The anatomy of a DQG certificate for triplet H₂BB with B–H at 2.1 Å, (8e, 10o)

The model geometry, chosen for the triplet, is planar C2v, with these bond lengths in Å: B1–B2 1.60; B2–H1, B2–H2 1.21. Angle: H1–B2–H2 122°. From there B2–H1 and B2–H2 are set to 2.1 Å, the pieces moving rigidly. H is the Coulomb Hamiltonian of 8 electrons in the 10 natural orbitals of a ³B₁ CASSCF/def2-SVP solution, with 2 inner orbitals (2 a₁) kept full. This finite model is defined by its integrals in double precision, and its lower bounds say nothing about the continuum.

Orbitals (C2v labels; main atomic weights):
1 (a₁): σ(B1–B2); B1 2s 38%, B2 2s 34%
2 (a₁): σ(B–H); H 1s 46%, B2 2p 30%
3 (b₂): σ(B–H); H 1s 53%, B2 2p 38%
4 (a₁): on B1; B1 2p 58%, B1 2s 35%
5 (b₁): π(B1–B2); B1 2p 62%, B2 2p 38%
6 (a₁): σ*(B–H); H 1s 50%, B2 2s 26%
7 (b₂): σ*(B–H); H 1s 45%, B2 2p 29%
8 (b₁): π*(B1–B2); B2 2p 61%, B1 2p 38%
9 (b₂): mixed; B1 2p 63%, B2 2p 32%
10 (a₁): σ*(B1–B2); B2 2p 30%, B1 2p 26%, B1 2s 22%

The determinant Φ with occupations |2221100000⟩ and unpaired spins up lies at −50.0892 hartree. E is H's lowest triplet eigenvalue, in millihartree (mEh) from there, and −E will be called the correlation energy. Which spin and symmetry blocks of the D, Q and G conditions carry the lower bound, and which squares hold its slack?

Energy bounds are rounded outwards (lower ones down, upper ones up). The gaps and percentages that follow come from the printed numbers, except the channels' shares in Φ and Ψ, which are rounded to add up to 100%.

⟨H⟩ is linear in the one- and two-electron density matrices (the moments), so its minimum under conditions that every state obeys is a lower bound, here certified in interval arithmetic. The minimizing moments are called the optimum. With annihilators a, occupations n = a†a and their total N, ⟨B†B⟩ ≥ 0 for any linear combination B of monomials aa (D), a†a† (Q) or a†a (G). For aaa (T1) or a†aa (T2), the three-electron terms cancel in ⟨B†B + BB†⟩ ≥ 0. T2′ is ⟨B†B + CC†⟩ ≥ 0, where C is of type a†aa and B adds single annihilators to it. The moments are averaged over the triplet (Φ's and Ψ's below, too), and obey the sum rules ⟨S²⟩ = 2 and ⟨X(N − 8)⟩ = 0 for X = 1 or a†a. So the 8 electrons form 9 singlet and 19 triplet pairs, and the 12 holes 20 and 46. The singlet operators are P(p,q) = (a_p↑a_q↓ + a_q↑a_p↓)/√2, P(p,p) = a_p↑a_p↓ and C(p,q) = (a†_p↑a_q↑ + a†_p↓a_q↓)/√2, and the triplets are represented by R(p,q) = a_p↑a_q↑ and M(p,q) = a†_p↑a_q↓. Each condition thus splits into a singlet and a triplet channel, which are matrices with a row for each operator.

Full CI (5,210 ³B₁ functions) gives a state Ψ with the leading weights |2221100000⟩ 0.751, |2111111000⟩ 0.067, |2201102000⟩ 0.032, |2021120000⟩ 0.029, |2201120000⟩ 0.014, |2211101000⟩ 0.014 and occupations 1.960, 1.803, 1.764, 1.000, 0.980, 0.209, 0.202, 0.035, 0.029, 0.016. Another triplet lies only about 69 mEh higher, so an optimum may resemble a mixture of states more than Ψ. Ψ proves E ≤ −149.68 and is numerically exact, so a lower bound's gap to that is its own slack. DQG gives E ≥ −205.2 in 0.6 s, a gap of 55.52 mEh, or 37% of the correlation energy.

The multipliers found write H − L = Σ w B†B, with L the bound and w ≥ 0 in mEh, up to the sum rules and the spin average. So in Φ the squares add up to −L = 205.2 mEh. These are the largest, with the leading terms of each normalized B (all such details are uncertified).
block | terms of B that annihilate Φ | its other terms | w | ⟨B†B⟩ in Φ | product
G singlet A₁ | 0.41 C(1,10) + 0.36 C(5,8) − 0.28 C(7,9) + … | −0.33 C(4,4) + 0.18 C(2,2) + 0.16 C(8,5) + 0.14 C(3,3) − 0.12 C(5,5) + … | 1096 | 0.034 | 37.3
G singlet A₁ | 0.42 C(3,7) − 0.38 C(2,6) − 0.29 C(1,10) + … | −0.32 C(1,1) + 0.22 C(3,3) + 0.19 C(2,2) + 0.18 C(7,3) − 0.16 C(6,2) + … | 563 | 0.065 | 36.6
G singlet B₂ | 0.43 C(2,3) − 0.36 C(6,7) − 0.35 C(3,6) + … | −0.10 C(6,3) + 0.10 C(7,2) + 0.04 C(7,1) − 0.04 C(9,4) + 0.03 C(7,4) + … | 524 | 0.024 | 12.6
G triplet A₁ | 0.41 M(9,9) + 0.39 M(2,6) + 0.35 M(10,10) + … | −0.13 M(6,2) + 0.12 M(7,3) − 0.07 M(5,5) − 0.05 M(8,5) + 0.05 M(4,4) + … | 227 | 0.036 | 8.17
That is 46% of the sum.

In Ψ they add up to the gap, and the bound would be exact if every B annihilated Ψ. These are the largest there.
block | terms of B that annihilate Φ | its other terms | w | ⟨B†B⟩ in Ψ | product
G singlet A₁ | 0.41 C(1,10) + 0.36 C(5,8) − 0.28 C(7,9) + … | −0.33 C(4,4) + 0.18 C(2,2) + 0.16 C(8,5) + 0.14 C(3,3) − 0.12 C(5,5) + … | 1096 | 0.0052 | 5.70
G singlet A₁ | 0.42 C(3,7) − 0.38 C(2,6) − 0.29 C(1,10) + … | −0.32 C(1,1) + 0.22 C(3,3) + 0.19 C(2,2) + 0.18 C(7,3) − 0.16 C(6,2) + … | 563 | 0.0047 | 2.65
G triplet A₁ | 0.70 M(1,1) − 0.34 M(1,4) + 0.30 M(2,6) + … | −0.10 M(6,2) + 0.09 M(7,3) − 0.07 M(5,5) + 0.06 M(4,4) − 0.04 M(6,4) + … | 190 | 0.013 | 2.47
G singlet B₁ | 0.66 C(1,5) + 0.44 C(4,8) − 0.36 C(2,8) + … | 0.13 C(5,1) + 0.11 C(8,4) − 0.07 C(8,2) − 0.04 C(10,5) + … | 257 | 0.0096 | 2.47
That is 24% of the sum.

Each channel's share of those two sums, over all its squares before rounding, and the bound without it:
channel | rows | in Φ | in Ψ | E ≥ without it | factor on the gap
D singlet | 55 | 15% | 14% | −235.2 | ×1.54
D triplet | 45 | < 1% | 7% | −211.2 | ×1.11
Q singlet | 55 | 9% | 7% | −213.6 | ×1.15
Q triplet | 45 | < 1% | < 1% | −205.2 | ×1.00
G singlet | 100 | 58% | 48% | −1196 | ×18.8
G triplet | 100 | 18% | 24% | −227.3 | ×1.40

Without the G singlet, the optimum violates G, for example on orbitals 1 [σ(B1–B2)] and 3 [σ(B–H)]. Take B₁ = a†₁↑a₃↑ and B₂ = a†₁↓a₃↓.
rounded mean of | Ψ | optimum
B₁†B₁ = (1−n₁↑)n₃↑ = n₃↑ − n₁↑n₃↑ | 0.017 | −0.009
B₂†B₂ = (1−n₁↓)n₃↓ = n₃↓ − n₁↓n₃↓ | 0.017 | −0.009
B₁†B₂ = a†₃↑a₁↑a†₁↓a₃↓ = −a†₁↓a†₃↑a₃↓a₁↑ | 0.002 | −0.127
The last column's −0.009 for B₁ is already impossible, and the cross term makes it worse. For B = B₁ + B₂, ⟨B†B⟩ = −0.009 − 0.009 − 2×0.127 = −0.272, against 0.038 in Ψ.

Without the D singlet, the optimum violates D, for example on orbitals 5 [π(B1–B2)] and 8 [π*(B1–B2)]. Take B₁ = a₈↓a₈↑ and B₂ = a₅↓a₅↑.
rounded mean of | Ψ | optimum
B₁†B₁ = n₈↑n₈↓ | 0.002 | 0.017
B₂†B₂ = n₅↑n₅↓ | 0.006 | −0.015
B₁†B₂ = a†₈↑a†₈↓a₅↓a₅↑ | 0.000 | −0.092
The last column's −0.015 for B₂ is already impossible, and the cross term makes it worse. For B = B₁ + B₂, ⟨B†B⟩ = 0.017 − 0.015 − 2×0.092 = −0.182, against 0.008 in Ψ.

Without the G triplet, the optimum violates G, for example on orbital 1 [σ(B1–B2)]. For B = a†₁↑a₁↓, B†B = (1−n₁↑)n₁↓ = n₁↓ − n₁↑n₁↓ has the mean 0.014 in Ψ, but −0.031 in that optimum.

Without the Q singlet, the optimum violates Q, for example on orbitals 1 [σ(B1–B2)] and 5 [π(B1–B2)]. Take B₁ = a†₁↑a†₁↓ and B₂ = a†₅↑a†₅↓.
rounded mean of | Ψ | optimum
B₁†B₁ = (1−n₁↑)(1−n₁↓) = 1 − n₁↑ − n₁↓ + n₁↑n₁↓ | 0.006 | 0.036
B₂†B₂ = (1−n₅↑)(1−n₅↓) = 1 − n₅↑ − n₅↓ + n₅↑n₅↓ | 0.025 | 0.023
B₁†B₂ = a₁↓a₁↑a†₅↑a†₅↓ = a†₅↑a†₅↓a₁↓a₁↑ | −0.001 | −0.081
In the last column the cross term's size exceeds the Cauchy–Schwarz limit √(0.036×0.023) = 0.029. For B = B₁ + B₂, ⟨B†B⟩ = 0.036 + 0.023 − 2×0.081 = −0.103, against 0.029 in Ψ.

Without the D triplet, the optimum violates D, for example on orbitals 5 [π(B1–B2)] and 8 [π*(B1–B2)]. For B = a₈↑a₅↑, B†B = n₅↑n₈↑ has the mean 0.004 in Ψ, but −0.009 in that optimum.

Dropping a single symmetry block of G gives these lower bounds, and factors on the gap.
symmetry | rows | singlet | triplet
A₁ | 38 | −1137 (×17.8) | −222.6 (×1.31)
A₂ | 12 | −206.4 (×1.02) | −205.2 (×1.00)
B₁ | 20 | −223.8 (×1.34) | −206.7 (×1.03)
B₂ | 30 | −275.1 (×2.26) | −208.4 (×1.06)

Adding three-index channels to DQG, one at a time:
added | rows | E ≥ | gap closed | seconds
T1 doublet | 330 | −187.3 | 32% | 1.1
T1 quartet | 120 | −204.7 | 0.9% | 0.7
T2′ doublet | 1010 | −155.93 | 89% | 8.7
T2′ quartet | 450 | −190.3 | 27% | 1.6
all four | 1910 | −155.83 | 89% | 10